Glauber dynamics of the Ising antiferromagnet in a field on the cubic lattice with a site on every edge

Every site of the cubic lattice with a site on every edge (each corner site has 6 neighbours; each edge site has 2 neighbours) has a spin + or −. A configuration's weight has a factor 3/5 per bond with equal spins and 5 per +. At rate 1 each site is redrawn given the rest. Bound the generator's least nonzero decay rate Δ, for all large periodic systems whose sides are multiples of 6 cells.

All bounds and ranges are rounded outwards (lower limits down, upper ones up). The percentage width comes from the printed bounds.

Dobrushin's bound. A one-site difference between two coupled copies heals at rate 1. It spreads to a neighbour no faster than its influence, the total variation by which it changes that neighbour's law. So Δ ≥ 1 − Σ influence. Throughout, outside neighbours are treated as independent, even if shared or adjacent, which only adds cases. A site's law, as one neighbour (the partner) changes, with one row for each value of its odds:
other neighbours | odds +:− without the partner | P(+) if the partner is +, − | influence (decimals rounded up)
corner site:
+++++ | 243:625 | 729/3854, 81/206 | 0.2041
++++− | 27:25 | 81/206, 9/14 | 180/721
+++−− | 3:1 | 9/14, 5/6 | 4/21
++−−− | 25:3 | 5/6, 125/134 | 20/201
+−−−− | 625:27 | 125/134, 3125/3206 | 0.0419
−−−−− | 15625:243 | 3125/3206, 78125/78854 | 0.0161
edge site:
+ | 3:1 | 9/14, 5/6 | 4/21
− | 25:3 | 5/6, 125/134 | 20/201
Here weighting corner and edge sites 3:2 multiplies each term by the neighbour's weight over the site's, and 1 − max(4·4/21, 3·180/721) gives Δ ≥ 5/21.

Pairs. Minus the generator is a sum H of projectors hₓ = 1 − (conditional average over site x), which commute unless adjacent, so H² ≥ H + Σ{h,h′} over bonds. Also {h,h′} ≥ −c(th + h′/t) for any t > 0, with c the two sites' maximal correlation given the rest. The largest distinct values:
their odds without each other | joint weights | c²
243:625, 3:1 | [[729,405], [3125,625]] | 0.03887
243:625, 25:3 | [[3645,729], [15625,1125]] | 0.02030
27:25, 3:1 | [[81,45], [125,25]] | 3600²/(126·150·206·70) = 0.04755
27:25, 25:3 | [[405,81], [625,45]] | 32400²/(486·670·1030·126) = 0.02484
3:1, 3:1 | [[9,5], [5,1]] | 16²/(14·6·14·6) = 16/441
3:1, 25:3 | [[225,45], [125,9]] | 3600²/(270·134·350·54) = 80/4221
So c ≤ 0.2181. Then weighting corner and edge sites 7:4 multiplies each term by the neighbour's weight over the site's, and 1 − max((24/7)·0.2181, (7/2)·0.2181) gives Δ ≥ 0.236.

The coefficient of h may depend on the other sites, which h leaves alone. An exact check shows {h,h′} + ah + a′h′ ≥ 0 with these a, listed by the site's odds without its partner, for partner +, −:
corner site: 243:625 → 0.11, 0.07; 27:25 → 0.12, 0.16; 3:1 → 0.09, 0.18; 25:3 → 0.05, 0.16; 625:27 → 0.02, 0.13; 15625:243 → 0.01, 0.11
edge site: 3:1 → 0.33, 0.47; 25:3 → 0.18, 0.33
Over its bonds, a site's a add up, for example, to 6·0.11 = 0.66 amid ++++++ (corner); 0.07 + 5·0.12 = 0.67 amid +++++− (corner); 2·0.16 + 4·0.09 = 0.68 amid ++++−− (corner); 3·0.18 + 3·0.05 = 0.69 amid +++−−− (corner); 2·0.33 = 0.66 amid ++ (edge); 0.47 + 0.18 = 0.65 amid +− (edge); 2·0.33 = 0.66 amid −− (edge). The largest possible sum is 0.69, so Δ ≥ 0.31.

Clusters. A semidefinite program shares the products in H² among the bonds and the connected sets of k sites, so that each set's Σb{h,h′} + Σah is ≥ 0 for every boundary. Then Δ ≥ 1 − Σa, summed over the sets that contain a site.
k | shapes | boundary cases | Δ ≥ (each a constant) | Δ ≥ (each a depends on the neighbours) | unknowns in the latter | seconds
2 | 1 | 12 | 0.244 | 0.356 | 16 | 0.03
3 | 2 | 48 | 0.350 | 0.388 | 54 | 0.1
4 | 2 | 88 | 0.357 | 0.392 | 84 | 0.7
5 | 4 | 259 | 0.367 | 0.395 | 158 | 13
Without the positive products of non-neighbours, k = 5 gives 0.368.

Upper bound. Δ ≤ ⟨H²⟩/⟨H⟩ for any test function. Take Σεₓuₓ, with u = 1, −1 on +, − and ε alternating in sign, of size 3:2 on corner and edge sites. With dₓ = hₓuₓ, the ratio is 1 + 2Σ_bonds Re(ε*ε′)⟨dd′⟩/Σ_sites |ε|²⟨d²⟩. Each average lies between its extremes over all boundary conditions of a surrounding patch:
patch | ⟨d²⟩ corner | ⟨d²⟩ edge | ⟨dd′⟩ | Δ ≤
8 sites (0.02 s) | 0.755 to 0.791 | 0.418 to 0.739 | 0.09 to 0.15 | 0.595
10 sites (0.03 s) | 0.762 to 0.791 | 0.432 to 0.716 | 0.093 to 0.144 | 0.574
14 sites (0.04 s) | 0.767 to 0.789 | 0.457 to 0.576 | 0.098 to 0.115 | 0.497
20 sites (0.5 s) | 0.774 to 0.789 | 0.472 to 0.574 | 0.101 to 0.115 | 0.481
Per cell, the last is 1 + (−72·0.101)/(9·0.789 + 12·0.574). So 0.395 ≤ Δ ≤ 0.481, a width of 18% of the upper bound.